Certified correlations of the spin-1 Heisenberg chain with single-ion anisotropy and biquadratic exchange

Each site n ∈ ℤ has a spin Sₙ of length 1 (ħ = 1), and

H = Σₙ [Sₙ·Sₙ₊₁ − (Sᶻₙ)² + (Sₙ·Sₙ₊₁)²].

Bound the mean of O = SˣₙSˣₙ₊₁ + SʸₙSʸₙ₊₁, averaged over n, in every ground state, and then other correlations.

Bounds, including those on probabilities, are rounded outwards (lower ones down, upper ones up). Widths and probabilities come from the printed bounds.

The spectrum of O runs from about −1.414 to about 1.414. A matrix-product state of bond dimension χ = 48 has energy at most U = −0.4344 per site. A ground state of H is a trial state for H + tΣₙO, so if that operator's energy is at least L(t), then t⟨O⟩ ≥ L(t) − U.

For t = 1, that operator is the sum of the translates of

K = 0.315 S₁·S₂ + 0.37 S₂·S₃ + 0.315 S₃·S₄ − 0.13 (Sᶻ₁)² − 0.37 (Sᶻ₂)² − 0.37 (Sᶻ₃)² − 0.13 (Sᶻ₄)² + 0.3 (S₁·S₂)² + 0.4 (S₂·S₃)² + 0.3 (S₃·S₄)² + 0.265 (Sˣ₁Sˣ₂ + Sʸ₁Sʸ₂) + 0.47 (Sˣ₂Sˣ₃ + Sʸ₂Sʸ₃) + 0.265 (Sˣ₃Sˣ₄ + Sʸ₃Sʸ₄).

The lowest sectors of K begin at −1.0904 for total Sᶻ = 0, −1.0896 for ±1 and −0.801 for ±2. So ⟨O⟩ ≥ (−1.091 + 0.4344)/1 ≥ −0.657.

For t = −1, take

K = 0.5 S₁·S₂ + 0.5 S₂·S₃ + 0.05 (Sᶻ₁)² − 1.1 (Sᶻ₂)² + 0.05 (Sᶻ₃)² + 0.5 (S₁·S₂)² + 0.5 (S₂·S₃)² − 0.5 (Sˣ₁Sˣ₂ + Sʸ₁Sʸ₂) − 0.5 (Sˣ₂Sˣ₃ + Sʸ₂Sʸ₃).

The sectors of K begin at −0.55 for total Sᶻ = 0, −0.5499 for ±1, 0.45 for ±2 and 1 for ±3. So ⟨O⟩ ≤ (−0.55 + 0.4344)/(−1) ≤ 0.116.

Averaged over translations, any state's density matrix on S₁…S₅ has equal marginals on its first and last four spins. Minimizing the energy over all such matrices, at round values of t picked with hindsight from the optimization below, gives:

t | L(t) | ⟨O⟩
−0.5 | −0.445 | ≤ 0.022
−0.2 | −0.4449 | ≤ 0.053
−0.1 | −0.4827 | ≤ 0.483
0.2 | −0.6003 | ≥ −0.830
0.5 | −0.732 | ≥ −0.596
1 | −1.048 | ≥ −0.614

With t optimized for each side, and shown rounded, the interval closes as follows. Each row rests on separate certificates, which are not printed. Widths are fractions of the operator's spectral range.

cluster | L(0) | best t (lower, upper) | ⟨O⟩ | width | time
S₁S₂ | −1.00001 | 4.78, −1.73 | −1.014 to 0.327 | 47% | 0.08 s
S₁S₂S₃ | −0.667 | 2.0, −0.992 | −0.783 to 0.116 | 32% | 0.1 s
S₁…S₄ | −0.522 | 0.89, −1.02 | −0.650 to 0.103 | 27% | 0.1 s
S₁…S₅ | −0.522 | 0.59, −0.2224 | −0.589 to 0.010 | 21% | 0.7 s

Without any U, S₁…S₅ allows −1.152 to 1.152; with U = 0.00001 (χ = 1), −0.956 to 0.401; with U = −0.355 (χ = 2), −0.693 to 0.126; with U = −0.385 (χ = 4), −0.660 to 0.095; with U = −0.413 (χ = 8), −0.624 to 0.060.

The same method bounds other means. The last two columns, from the density matrix that gives L(0) and from the trial state, are uncertified.

operator | spectral range | proved on S₁…S₅ | width | at L(0) | trial state
Sₙ·Sₙ₊₁ | 3 | −1.023 to −0.548 | 16% | −0.810 | −0.734
(Sᶻₙ)² | 1 | 0.666 to 1 | 33% | 0.800 | 0.815
(Sₙ·Sₙ₊₁)² | 3 | 1 to 1.376 | 13% | 1.089 | 1.115
SᶻₙSᶻₙ₊₁ | 2 | −0.683 to −0.224 | 23% | −0.422 | −0.405
SˣₙSˣₙ₊₁ + SʸₙSʸₙ₊₁ | 2.828 | −0.589 to 0.010 | 21% | −0.388 | −0.330
SᶻₙSᶻₙ₊₂ | 2 | −0.164 to 0.408 | 29% | 0.022 | 0.053
SˣₙSˣₙ₊₂ + SʸₙSʸₙ₊₂ | 2.828 | −0.499 to 0.099 | 21% | −0.277 | −0.166
SᶻₙSᶻₙ₊₃ | 2 | −0.414 to 0.294 | 35% | 0.022 | −0.012
SˣₙSˣₙ₊₃ + SʸₙSʸₙ₊₃ | 2.828 | −0.162 to 0.513 | 24% | 0.277 | 0.115

These averages over n have consequences. The spin Sₙ has z component 0 with mean probability 0.0 to 33.4%. The signs of ⟨SˣₙSˣₙ₊₁ + SʸₙSʸₙ₊₁⟩, ⟨SᶻₙSᶻₙ₊₂⟩, ⟨SˣₙSˣₙ₊₂ + SʸₙSʸₙ₊₂⟩, ⟨SᶻₙSᶻₙ₊₃⟩ and ⟨SˣₙSˣₙ₊₃ + SʸₙSʸₙ₊₃⟩ stay open.